Classical Heisenberg spins on the trillium lattice, with J₁, J₂, J₃, J₄ and J₆

The infinite trillium lattice has sites (2,1,−1), (0,0,0), (−1,2,1), (1,−1,2), repeated with periods (4,0,0), (0,4,0) and (0,0,4), with metric R² = x² + y² + z². Each site has a classical unit vector S in three dimensions, and H = Σ J Sᵢ·Sⱼ, counting each pair once, with couplings labelled by symmetry class.

class | R² | example | pairs per site
1 | 6 | (2,1,−1) to (0,0,0) | 3
2 | 14 | (0,0,0) to (3,2,1) | 6
3 | 16 | (0,0,0) to (4,0,0) | 3
4 | 22 | (0,0,0) to (−3,3,2) | 3
6 | 32 | (4,0,0) to (0,4,0) | 3

Bound the ground-state energy per site, E₀, for (J₁, J₂, J₃, J₄, J₆) = (3, 1, −1, 2, −1), (6, 1, −1, −1, −1), (−20, 6, −21, 22, 10) and (10, −6, 5, 2, 2).

Decimal bounds are rounded outwards (lower ones down, upper ones up). The field that saturates the spins is rounded up, and gaps come from the printed bounds.

The Luttinger–Tisza method relaxes |S| = 1 on every site to ⟨|S|²⟩ = 1 on average. The energy is then a quadratic form in Fourier modes, so E₀ ≥ min λ(k), where λ is the lowest eigenvalue of Λ = ½ Σ J e^(ik·r), summed over the separations r from one sublattice to another. Here k·r = ux + vy + wz, and the sublattices are those of (0,0,0), (1,−1,2), (2,1,−1) and (−1,2,1). The nonzero upper entries are
Λ₁₁ = J₃(cos 4u + cos 4v + cos 4w) + J₆(cos(4u−4w) + cos(4u−4v) + cos(4v−4w))
Λ₁₂ = (1/2)J₁(e^(i(u−v+2w)) + e^(i(u−v−2w))) + (1/2)J₂(e^(i(u+3v+2w)) + e^(i(u+3v−2w)) + e^(i(−3u−v+2w)) + e^(i(−3u−v−2w))) + (1/2)J₄(e^(i(−3u+3v+2w)) + e^(i(−3u+3v−2w)))
Λ₁₃ = (1/2)J₁(e^(i(2u+v−w)) + e^(i(−2u+v−w))) + (1/2)J₂(e^(i(2u+v+3w)) + e^(i(2u−3v−w)) + e^(i(−2u+v+3w)) + e^(i(−2u−3v−w))) + (1/2)J₄(e^(i(2u−3v+3w)) + e^(i(−2u−3v+3w)))
Λ₁₄ = (1/2)J₁(e^(i(−u+2v+w)) + e^(i(−u−2v+w))) + (1/2)J₂(e^(i(3u+2v+w)) + e^(i(3u−2v+w)) + e^(i(−u+2v−3w)) + e^(i(−u−2v−3w))) + (1/2)J₄(e^(i(3u+2v−3w)) + e^(i(3u−2v−3w)))
Λ₂₂ = J₃(cos 4u + cos 4v + cos 4w) + J₆(cos(4u+4w) + cos(4u−4v) + cos(4v+4w))
Λ₂₃ = (1/2)J₁(e^(i(u+2v+w)) + e^(i(u−2v+w))) + (1/2)J₂(e^(i(u+2v−3w)) + e^(i(u−2v−3w)) + e^(i(−3u+2v+w)) + e^(i(−3u−2v+w))) + (1/2)J₄(e^(i(−3u+2v−3w)) + e^(i(−3u−2v−3w)))
Λ₂₄ = (1/2)J₁(e^(i(2u−v−w)) + e^(i(−2u−v−w))) + (1/2)J₂(e^(i(2u+3v−w)) + e^(i(2u−v+3w)) + e^(i(−2u+3v−w)) + e^(i(−2u−v+3w))) + (1/2)J₄(e^(i(2u+3v+3w)) + e^(i(−2u+3v+3w)))
Λ₃₃ = J₃(cos 4u + cos 4v + cos 4w) + J₆(cos(4u+4v) + cos(4u+4w) + cos(4v−4w))
Λ₃₄ = (1/2)J₁(e^(i(u+v+2w)) + e^(i(u+v−2w))) + (1/2)J₂(e^(i(u−3v+2w)) + e^(i(u−3v−2w)) + e^(i(−3u+v+2w)) + e^(i(−3u+v−2w))) + (1/2)J₄(e^(i(−3u−3v+2w)) + e^(i(−3u−3v−2w)))
Λ₄₄ = J₃(cos 4u + cos 4v + cos 4w) + J₆(cos(4u+4v) + cos(4u−4w) + cos(4v+4w))

Symmetric points of the zone, with some exact eigenvalues, are:
k₁ = (0°, 0°, 0°): 3J₃ + 3J₆ − J₁ − 2J₂ − J₄ (×3), 3J₁ + 6J₂ + 3J₃ + 3J₄ + 3J₆
k₂ = (45°, 0°, 0°)
k₃ = (45°, 45°, 0°): 2J₂ − J₁ − J₃ − J₄ − J₆ (×2), J₁ − 2J₂ − J₃ + J₄ − J₆ (×2)
k₄ = (45°, 45°, 45°): 3J₆ − 3J₃ (×4)

For (3, 1, −1, 2, −1), in terms of each class's mean C = ⟨Sᵢ·Sⱼ⟩, the energy per site is E = 9C₁ + 6C₂ − 3C₃ + 6C₄ − 3C₆ ≥ −27. A squared sum of the spins a, b, c, … of a cluster is never negative, and averaging it over the cluster's symmetry images constrains these means. Brackets give the classes of its pairs. Elaborate squares can do better than simple ones, but are listed only where they match the best bound from λ.
On the 6-site cluster a (0,0,0), b (4,0,0), c (0,4,0), d (3,2,1), e (1,3,2), f (2,1,3) [bd, ce, de, df, ef in class 1; ad, ae, af, bf, cd in 2; ab, ac in 3; be, cf in 4; bc in 6], ⟨|b + c + d + e + f − a|²⟩ = 6 + 10C₁ − 2C₂ − 4C₃ + 4C₄ + 2C₆, so L₁ = 3 + 5C₁ − C₂ − 2C₃ + 2C₄ + C₆ ≥ 0.
On the tetrahedron a (0,0,0), b (3,2,1), c (1,3,2), d (2,1,3) [bc, bd, cd in 1; ab, ac, ad in 2], ⟨|a + b + c + d|²⟩ = 4 + 6C₁ + 6C₂, so L₂ = 2 + 3C₁ + 3C₂ ≥ 0.
On (0,0,0), (4,0,0), (0,4,0) [ab, ac in 3; bc in 6], ⟨|2a − b − c|²⟩ = 6 − 8C₃ + 2C₆, so L₃ = 3 − 4C₃ + C₆ ≥ 0.
On the tetrahedron a (0,0,0), b (4,0,0), c (3,−2,1), d (2,1,3) [bc in 1; ac, ad, bd, cd in 2; ab in 3], L₄ = ⟨|2a − b + c + d|²⟩ = 7 − 2C₁ + 8C₂ − 4C₃ ≥ 0.
On the tetrahedron a (4,0,0), b (0,4,0), c (3,2,1), d (2,1,3) [ac, cd in 1; ad, bc in 2; bd in 4; ab in 6], L₅ = ⟨|2b + c + d − a|²⟩ = 7 + 2C₂ + 4C₄ − 4C₆ ≥ 0. So E + 169/12 = (11/12)L₁ + (3/2)L₂ + (1/4)L₃ + (1/24)L₄ + (25/24)L₅ ≥ 0.
In floating point, λ = −13, −1.4142, −1, 0 at the symmetric points. The least found is −13.6163, at k = (6.9°, 0°, 0°). A grid of N steps along each reciprocal period misses at most B(2π/N)²/8, where B sums bounds on Λ's second derivatives in those phases. With B = 207/8, the grids N = 8, 64, 8192 (refined only where needed, in interval arithmetic) have the least λ = −13.3612, −13.6161, −13.6163, and so prove E₀ ≥ −15.4, −13.648, −13.6164, in 1 s.
Coplanar spins at azimuth k·r + φ on the site at r (one φ for each sublattice), with k = (6.9°, 0°, 0°), φ = (0°, −90°, 180°, 90°), all at polar angle 90° (as whenever none is given), have C = (−0.24362, −0.40149, 0.96207, −0.55936, 0.92414) and E ≤ −13.6163. So −13.6164 ≤ E₀ ≤ −13.6163. Relative to the size of the upper bound, the gaps were 98% (bonds), 3.4% (squares) and 0.00073% (Luttinger–Tisza, all from the grid and rounding). The lower bound used only ⟨|S|²⟩ = 1, so it holds for every mode. The uniform mode has eigenvalue 15, so at magnetization M, E ≥ −13.6164 + 28.6164M², and a field h ≥ 57.24, which adds −hM, saturates the spins.

For (6, 1, −1, −1, −1), E = 18C₁ + 6C₂ − 3C₃ − 3C₄ − 3C₆ ≥ −33.
On a (0,0,0), b (4,0,0), c (3,−2,1), d (5,−1,2), e (0,0,4) [bc, bd, cd in 1; ac in 2; ab, ae in 3; ce in 4; ad, de in a further class 5, with R² = 30; be in 6], L₆ = ⟨|a + b + c + d − e|²⟩ = 5 + 6C₁ + 2C₂ − 2C₄ − 2C₆ ≥ 0.
On the tetrahedron a (2,1,−1), b (0,0,0), c (4,0,0), d (3,2,1) [ab, ac, ad, cd in 1; bd in 2; bc in 3], L₇ = ⟨|a − b + 2c + d|²⟩ = 7 + 8C₁ − 2C₂ − 4C₃ ≥ 0.
On a (0,0,0), b (−1,−2,1), c (3,2,1), d (1,−1,2) [ab, ad, bd in 1; ac, cd in 2; bc in 6], L₈ = ⟨|a + 2b − c + d|²⟩ = 7 + 10C₁ − 4C₂ − 4C₆ ≥ 0. So E + 196/13 = (37/26)L₂ + (3/13)L₃ + (3/2)L₆ + (27/52)L₇ + (3/52)L₈ ≥ 0.
Here λ = −13, −9.8995, −1, 0 at the symmetric points. The least found is −14.3527, at k = (7.8°, 7.8°, 0°). With B = 201/8, the grids N = 8, 64, 8192 have the least λ = −14.3197, −14.3517, −14.3527, and so prove E₀ ≥ −16.3, −14.382, −14.3528, in 10 s. The eigenvector there would need |S|² = (0.49, 0.49, 1.51, 1.51) on the sublattices.
Coplanar spins with k = (11.1°, 0°, 0°), φ = (0°, 90°, 180°, −90°) have C = (−0.436972, −0.189790, 0.904824, 0.057392, 0.809648) and E ≤ −14.3198. So −14.3528 ≤ E₀ ≤ −14.3198. The gaps were 130% (bonds), 5.3% (squares) and 0.23% (Luttinger–Tisza).

For (−20, 6, −21, 22, 10), E = −60C₁ + 36C₂ − 63C₃ + 66C₄ + 30C₆ ≥ −255.
On the tetrahedron a (0,0,0), b (4,0,0), c (3,2,1), d (1,3,2) [bc, cd in 1; ac, ad in 2; ab in 3; bd in 4], L₉ = ⟨|2b + d − a − c|²⟩ = 7 − 6C₁ − 4C₃ + 4C₄ ≥ 0.
On the tetrahedron a (0,0,0), b (4,0,0), c (3,−2,1), d (1,−1,2) [ad, bc, cd in 1; ac, bd in 2; ab in 3], ⟨|a − b + c − d|²⟩ = 4 − 6C₁ + 4C₂ − 2C₃, so L₁₀ = 2 − 3C₁ + 2C₂ − C₃ ≥ 0.
On the tetrahedron a (0,0,0), b (4,0,0), c (0,4,0), d (2,1,3) [ad, bd in 2; ab, ac in 3; cd in 4; bc in 6], ⟨|b + c + d − a|²⟩ = 4 − 4C₃ + 2C₄ + 2C₆, so L₁₁ = 2 − 2C₃ + C₄ + C₆ ≥ 0.
On a (2,1,−1), b (0,0,0), c (4,0,0), d (2,−3,3) [ab, ac in 1; bc in 3; bd, cd in 4; ad in 6], L₁₂ = ⟨|b + c + 2d − a|²⟩ = 7 − 4C₁ + 2C₃ + 8C₄ − 4C₆ ≥ 0.
On a (−2,1,−1), b (2,1,−1), c (0,0,0), d (−1,−2,1), e (1,−1,2) [ac, bc, cd, ce, de in 1; ad, be in 2; ab in 3; ae, bd in 4], L₁₃ = ⟨|a + b − c + d + e|²⟩ = 5 − 6C₁ + 4C₂ + 2C₃ + 4C₄ ≥ 0. So E + 2265/19 = (6/19)L₉ + (129/19)L₁₀ + (648/19)L₁₁ + (39/38)L₁₂ + (213/38)L₁₃ ≥ 0.
Here λ = −47, −90.3970, 1, 93 at the symmetric points. The least found is −108.5111, at k = (29.6°, 0°, 0°). With B = 1071/4, the grids N = 8, 64, 8192 have the least λ = −107.1304, −108.5103, −108.5111, and so prove E₀ ≥ −127.8, −108.84, −108.5112, in 1 s.
Coplanar spins with k = (29.6°, 0°, 0°), φ = (0°, −90°, 180°, 90°) have C = (0.158614, −0.339294, 0.508125, −0.837201, 0.016251) and E ≤ −108.5110. So −108.5112 ≤ E₀ ≤ −108.5110. The gaps were 135% (bonds), 9.9% (squares) and 0.00018% (Luttinger–Tisza, all from the grid and rounding).

For (10, −6, 5, 2, 2), E = 30C₁ − 36C₂ + 15C₃ + 6C₄ + 6C₆ ≥ −93.
On a (2,1,−1), b (0,0,0), c (0,4,0), d (−1,2,1), e (3,2,1), f (2,1,3) [ab, ae, bd, cd, ef in 1; ac, ad, be, bf, ce, df in 2; af, bc, de in 3; cf in 4], ⟨|a − b − c − d + e + f|²⟩ = 6 + 6C₁ − 12C₂ + 2C₃ − 2C₄, so L₁₄ = 3 + 3C₁ − 6C₂ + C₃ − C₄ ≥ 0.
On a (0,0,0), b (4,0,0), c (0,4,0), d (3,2,1), e (2,1,3) [bd, de in 1; ad, ae, be, cd in 2; ab, ac in 3; ce in 4; bc in 6], ⟨|2a + b + c − d − e|²⟩ = 8 − 12C₂ + 8C₃ − 2C₄ + 2C₆, so L₁₅ = 4 − 6C₂ + 4C₃ − C₄ + C₆ ≥ 0.
On a (3,2,−3), b (2,1,−1), c (0,0,0), d (4,0,0), e (0,4,0) [ab, bc, bd in 1; ad, be in 2; cd, ce in 3; ac, ae in 4; de in 6], ⟨|a + b + 2c + d + e|²⟩ = 8 + 8C₁ + 4C₂ + 8C₃ + 6C₄ + 2C₆, so L₁₆ = 4 + 4C₁ + 2C₂ + 4C₃ + 3C₄ + C₆ ≥ 0.
On (0,0,0), (4,0,0), (2,−3,3) [ab in 3; ac, bc in 4], L₁₇ = ⟨|a + b + c|²⟩ = 3 + 2C₃ + 4C₄ ≥ 0.
On the sites of L₁₂, ⟨|a + b + c + d|²⟩ = 4 + 4C₁ + 2C₃ + 4C₄ + 2C₆, so L₁₈ = 2 + 2C₁ + C₃ + 2C₄ + C₆ ≥ 0. So E + 127/4 = (35/6)L₁₄ + (3/8)L₁₅ + (5/8)L₁₆ + (1/12)L₁₇ + 5L₁₈ ≥ 0.
Here λ = 21, −8.3137, −31, −9 at the symmetric points. The least found is −31, at k₃. With B = 78, the grids N = 8, 64, 8192 each have the least λ = −31, and so prove E₀ ≥ −37.1, −31.094, −31.0001, in 0.7 s.
Coplanar spins with k = (0°, 45°, 45°), φ = (0°, 180°, 180°, 90°) have C = (−1/3, 1/3, −1/3, −1/3, −1/3) and E = −31. So −31.0001 ≤ E₀ ≤ −31. The gaps were 200% (bonds), 2.4% (squares) and 0.00032% (Luttinger–Tisza, all from the grid and rounding).